Size consistency of a 2-RDM bound: one C–O σ bond and one unpaired electron of the radical cation of ethyl formate with its C4–O5 bond stretched to 2.50 Å, far from 6 electrons in 4 orbitals of selenium dioxide with its O1–Se–O3 angle at 105°

A. C₃H₆O₂⁺, the radical cation of ethyl formate (SMILES CCOC=O, with its heavy atoms numbered from the left), with its C4–O5 bond stretched from 1.21 to 2.50 Å. We keep 3 electrons in 3 atom-centred combinations of ROHF/6-31G* orbitals of the doublet, and freeze the other 36. They are 1 = sp(C4→O5), 2 = p(O5→C4), 3 = p(O5).

B. Selenium dioxide (O₂Se, SMILES O=[Se]=O, with its heavy atoms numbered from the left), with its O1–Se–O3 angle set to 105°. It lies in the yz plane. Bond lengths in Å: O1–Se, Se–O3 1.57. We keep 6 electrons in 4 delocalized RHF/def2-SVP orbitals, named by their main parts, and freeze the other 44. Filled in the mean field: 4 = πx(O1–Se) + πx(Se–O3), 5 = p(O1), 6 = πx(O1–Se) − πx(Se–O3). Empty: 7 = πx*(O1–Se–O3).

H = Σ h_pq E_pq + ½ Σ (pq|rs)(E_pq E_rs − δ_qr E_ps), where E_pq = a_p†a_q + b_p†b_q, and a and b annihilate up and down electrons. Our bounds are for this finite model, defined by these rounded integrals, with h_pq = h_qp, (pq|rs) = (qp|rs) = (rs|pq) and all others zero. All energies are in millihartree.
h11 = −1340, h22 = −1734, h33 = −1730, h44 = −2397, h55 = −2874, h66 = −2435, h77 = −2043, h12 = −62, h13 = −1, h23 = 1, h46 = −330, h47 = −228, h67 = −275
(11|11) = 630, (11|22) = 269, (11|33) = 241, (22|22) = 734, (22|33) = 699, (33|33) = 827, (44|44) = 393, (44|55) = 384, (44|66) = 404, (44|77) = 384, (55|55) = 722, (55|66) = 436, (55|77) = 368, (66|66) = 466, (66|77) = 386, (77|77) = 394
(12|12) = 5, (23|23) = 39, (45|45) = 12, (46|46) = 164, (47|47) = 93, (56|56) = 18, (57|57) = 9, (67|67) = 118
(11|12) = −5, (11|23) = −1, (22|12) = −16, (22|13) = 1, (22|23) = −2, (33|12) = −17, (33|13) = 1, (33|23) = −2, (44|47) = 24, (55|46) = 172, (55|47) = 80, (55|67) = 143, (66|47) = 92, (77|47) = 7
(13|23) = −2, (45|56) = 14, (45|57) = 8, (46|67) = 131, (56|57) = 11

A and B are so far apart that they don't interact, but we treat them as one system, with one electron removed, so N = 8. Does the error of a lower bound add over the two, and how cheaply can we bound the energy E of the lowest singlet to within 0.7, using no density matrix that covers a whole molecule? The variational 2-RDM (two-electron reduced density matrix) lower bound, or bootstrap, is a semidefinite program. Its unknowns are the one- and two-body moments (expectation values), and it minimizes ⟨H⟩ under conditions that the true state meets. The moments that it finds, the minimizer, need not be those of any state. They can be taken real, and averaged over spin rotations, the changes of orbitals' signs that leave H unchanged and a common phase of A's orbitals. We start with the sum rules ⟨N⟩ = 8, ⟨E_pq N⟩ = 8⟨E_pq⟩ and ⟨S²⟩ = 0, and with ⟨O†O⟩ ≥ 0 for every O that removes two electrons (the P condition), adds two (Q) or moves one (G). At each step we try further conditions, going on to larger ones, up to a limit, if none gains much. We shortlist them by their results, and from that list keep the cheapest that meets the target, or else the cheapest that gains at least nine tenths as much as the best.

For orbital 1, say, α1 = a1†a1, β1 = b1†b1, α1′ = 1 − α1, n1 = E11, m1 = 2 − n1, q1 = n1 − 1, S1 is its spin, and s1 and d1 project on single and double occupation. A configuration lists the number of electrons in each orbital. The upper bound comes from a trial state, here the lowest singlet eigenvector, at −12609.51. Its main configurations, with their weights rounded down, are 1112210 77.3%, 1111211 8.3%, 2012210 6.2%, 0212210 3.6%, 1110212 2.9%, 2011211 0.67%. Numbers are computed in floating point unless they are called proved. Proved bounds are rounded outwards. Unproved energies and gains can be off by 1 in their last digit, as we round them so that they add up. Working uses the printed numbers, an expectation value given without working uses the unrounded moments, and a 0 may be a small number rounded.

The best way to share the electrons is A with 3 electrons and spin ½, at −3685.56, and B with 5 electrons and spin ½, at −8923.95. On each alone, P, Q and G leave gaps of 4.24 and 1.25, which add up to 5.49. H has no terms that link A and B, so equally good minimizers can differ in the moments that do, and a difference or violation there may cost no energy.

Step 1. P, Q and G give −12622.02, which leaves a gap of 12.51. We show a few of the moments, rounded, in units of 10⁻³. We mostly pick ones that differ a lot from the trial state's, or that a test below depends on.
moment | meaning | trial state | minimizer
d7 | πx*(O1–Se–O3) of B doubly occupied | 34 | 72
q3 | excess electrons in p(O5) of A | 0 | −37
q6 | excess electrons in orbital 6 | 0 | 104
s6 | orbital 6 singly occupied | 1000 | 889
q2q3 | excess electrons in p(O5→C4) of A times excess electrons in p(O5) of A | 0 | −35
S6·S7 | spin correlation of orbital 6 and πx*(O1–Se–O3) of B | −41 | −44
E76² | a pair from orbital 6 to πx*(O1–Se–O3) of B | 0 | −109
Against the trial state, the minimizer changes the terms of H that move no electrons by −9.8. Among the others, it saves most on moving a pair from orbital 6 to πx*(O1–Se–O3) of B (−12.8), then an electron from orbital 6 to πx*(O1–Se–O3) of B (−4.0).

From the trial state to the minimizer, A's mean number of electrons goes 3.0000 → 2.9155, its variance 0.0000 → 0.0024 and its squared spin 0.7500 → 0.6187. A's energy changes by +41.51, and B's by −54.02.

At each step we separately build a bound on each molecule's own energy, and may reserve a numbered test for one of them, even if other kinds of test promise more. To find the other numbered tests, we scan thousands of simple inequalities at the minimizer, and pick a few that it breaks, favouring short ones with a large estimated gain.

(1) W = 2 S6·S7 + S3·S7 vanishes unless πx*(O1–Se–O3) of B has an unpaired electron. If only orbital 6 has one too, W ≥ −3/2, and if only 3 has, W ≥ −¾. If both have, W is ¾ in the quartet and −¾ ± ½√3 in the doublets. So, rounding down, W ≥ −(13/8) s7.
⟨(13/8) s7 + 2 S6·S7 + S3·S7⟩ = (13/8)(20) + 2(−44) + (−21) = −76.5, which is impossible. The trial state gives 23.9. Mixing in 76.5/100.4 ≈ 76% of the trial state would repair it, so alone it can close at most that much of the gap.

(2) X = −q1 − q2 − q3, or 3 less the electrons in molecule A, takes integer values, so X² ≥ X.
⟨X⟩ = ⟨−q1 − q2 − q3⟩ = −14 − (−62) − (−37) = 85
⟨X²⟩ = ⟨3 − s1 − s2 − s3 + 2 q1q2 + 2 q1q3 + 2 q2q3⟩ = 3000 − 897 − 857 − 963 + 2(−108) + 2(6) + 2(−35) = 9
⟨½X(X − 1)⟩ = ½(9) − ½(85) = −38, which is impossible. The trial state gives 0.

(3) Let F be the part of H on molecule B.
Diagonalizing it for each number of electrons and spin that can occur there, and rounding down to eighths, shows that F is at least: (0, 0) 0, (1, ½) −2895.75, (2, 0) −5077.625, (2, 1) −5143.5, (3, ½) −6790.375, (3, 3/2) −6770.25, (4, 0) −8075.375, (4, 1) −8079.375, (4, 2) −7801, (5, ½) −8924, (5, 3/2) −8775.25, (6, 0) −9357.125, (6, 1) −9232.125, (7, ½) −9310.25, (8, 0) −8903.
With X = n4 + n5 + n6 + n7 − 5, it follows that F ≥ L = −8924.125 − 433 X. This is a subsystem constraint.
As plain numbers, the minimizer has ⟨F⟩ = −8977.98 and ⟨X⟩ = 0.0845, so ⟨F − L⟩ = −8977.98 + 8924.125 + 433(0.0845) ≈ −17.27, which is impossible. The trial state gives 0.17.

Erdahl's T1 condition is ⟨O†O + OO†⟩ ≥ 0 for any sum O of products of three annihilators. The three-body terms cancel. T2 is like T1, but for products of a creator followed by two annihilators. T2′ extends T2 by letting each of its two squares add its own single annihilators, on any of the same orbitals, to O. Braces limit O to some orbitals. Three sets in braces give the orbitals for each of O's three factors. We can ask that a few orbitals have a positive reduced density matrix, with only the electron numbers and spins that the other orbitals can complete. Its higher moments are new unknowns, shared with any other condition on those orbitals. A triangle inequality says that the probabilities of an occupation pattern on three spin orbitals and of its opposite have a nonnegative sum.
A condition's cost is its number of Lagrange multipliers: one for an equation or inequality, and r(r + 1)/2 for each spin block with r rows, which makes 3724 for P, Q and G. Its least eigenvalue is that of its matrix at the current minimizer, in the moments' units, with a row for each distinct product of operators. Its gain is the rise in the bound when we add it and solve again. A density matrix has a row for each allowed state. Higher moments are chosen to make the least eigenvalue as large as possible, even where kept conditions share them.
We usually include T1 or T2 on one whole molecule, drawn at random. To search for good orbitals for another condition, we estimate the gains of many choices, solve with up to three of the most promising, and list the best. Other candidates may just take the orbitals of a numbered test. In all we solve with 19 conditions, and list 12.
condition | cost | least eigenvalue | gain
(2) alone | 1 | – | 4.47
(3) alone | 1 | – | 7.33
(1) alone | 1 | – | 1.39
T1 on {6}{7}{4,6} | 7 | −29 | 5.30
(2) for every choice of orbitals | 35 | – | 4.47
T2′ on {4,7} | 81 | −18 | 1.05
density matrix of {4,6,7} | 105 | −2.2 | 7.24
(1) for every choice of orbitals | 210 | – | 2.50
T1 on {3,4,6,7} | 220 | −33 | 6.12
T2 on {1,2,3} | 423 | −31 | 5.11
T2′ on {1,2,3}†{1,3}{2,3} | 423 | −33 | 5.89
all triangle inequalities | 728 | −28 | 5.20
We keep (3) alone, and the gap falls to 5.18.

Step 2. The unit is now 10⁻⁴.
moment | meaning | trial state | minimizer
m5 | holes in p(O1) of B | 4 | 322
S1·S2 | spin correlation of sp(C4→O5) of A and p(O5→C4) of A | −5829 | −6402
S2·S3 | spin correlation of p(O5→C4) of A and p(O5) of A | 1816 | 1942
S3·S5 | spin correlation of p(O5) of A and p(O1) of B | 0 | −203
E74² | a pair from orbital 4 to πx*(O1–Se–O3) of B | −3429 | −4095

A's mean number of electrons goes 3.0000 → 3.0023, its variance 0.0000 → 0.0022 and its squared spin 0.7500 → 0.7587. A's energy changes by −5.98, and B's by +0.80.

(4) W = 3 S1·S2 − 5 S2·S3 vanishes unless p(O5→C4) of A has an unpaired electron. If only orbital 1 has one too, W ≥ −9/4, and if only 3 has, W ≥ −5/4. If both have, W is −½ in the quartet and −3 or 4 in the doublets. So W ≥ −3 s2.
⟨3 s2 + 3 S1·S2 − 5 S2·S3⟩ = 3(8894) + 3(−6402) − 5(1942) = −2234, which is impossible. The trial state gives 36.

(5) This tests the spins and occupations of molecule A with the T2 operators u = a3†a1a2 and v = b3†b1a2, writing (u,v) for ⟨u†v + vu†⟩.
(u,u) = ⟨α1α2α3′ + α1′α2′α3⟩ = ⟨α3 + α1α2 − α1α3 − α2α3⟩ = 5011 + 90 − 1894 − 3045 = 162
(v,v) = ⟨β1α2β3′ + β1′α2′β3⟩ = ⟨β3 + β1α2 − β1β3 − α2β3⟩ = 5011 + 4358 − 1894 − 1751 = 5724
(u,v) = ⟨a1†b3†b1a3⟩ = 1439
For O = 7u − 2v, (O,O) = 49(162) + 4(5724) − 28(1439) = −9458, which is impossible. The trial state gives 196.

(6) X = α1 + α2 + β5′ − β3 − α5′ takes integer values, so X(X − 1) ≥ 0.
⟨½X(X − 1)⟩ = ⟨β3 + α5′ + α1α2 − α1β3 − α1α5′ + α1β5′ − α2β3 − α2α5′ + α2β5′ + β3α5′ − β3β5′ − α5′β5′⟩ = 5011 + 161 + 90 − 3333 − 87 + 79 − 1751 − 132 + 23 + 12 − 147 − 4 = −78, which is impossible. The trial state gives 0.2.

Doublet or quartet limits O to that spin.
We solve with 14 conditions, and list 10.
condition | cost | least eigenvalue | gain
(6) alone | 1 | – | 0.00
(4) alone | 1 | – | 2.90
T1 on {3}{1,3}{2,3} | 11 | −388 | 4.67
density matrix of {1,2,6} | 105 | −25 | 0.16
(4) for every choice of orbitals | 210 | – | 2.90
T1 on {4,5,6,7} | 220 | −28 | 0.02
doublet T2 on {1,2,3} | 378 | −595 | 4.95
T2 on {1,2,3} | 423 | −595 | 5.00
T2′ on {1,2,3}†{1,3}{2,3} | 423 | −617 | 5.01
all triangle inequalities | 728 | −29 | 0.02
The last addition has cut the gain of all triangle inequalities from 5.20 to 0.02. We keep T1 on {3}{1,3}{2,3}, and the gap falls to 0.51.

In place of our additions, the density matrices of {1,2,3} and {4,5,6,7} would treat each molecule exactly, cost 1007 and leave 0.00. Since H conserves A's number of electrons, we could also fix it with further sum rules, and take the least of the bounds for all possible numbers. For those nearest the trial state's, P, Q and G alone then give −12247.26 for 2, −12616.25 for 3 and −11968.01 for 4.

Our two additions cost 12, and meet the target. Leaving out each addition in turn would lose 5.53 and 4.67. For comparison, P, Q and G would leave 1.42 with all of T1 at a cost of 6958, or 1.96 with all of T2′ at a cost of 74781.

For the conditions that we kept, the Lagrange multipliers write H as a constant plus terms with nonnegative expectation values (a sum-of-squares certificate, too long to print). Rounding them and the trial state, checking in exact arithmetic and rounding the result outwards proves −12610.02 ≤ E ≤ −12609.50.
Evaluating the certificate in the trial state shows where the remaining gap is, rounded so as to add up: 0.32 in P, 0.01 in Q, 0.17 in (3) and 0.01 in T1 on {3}{1,3}{2,3}. The other condition has under 0.01.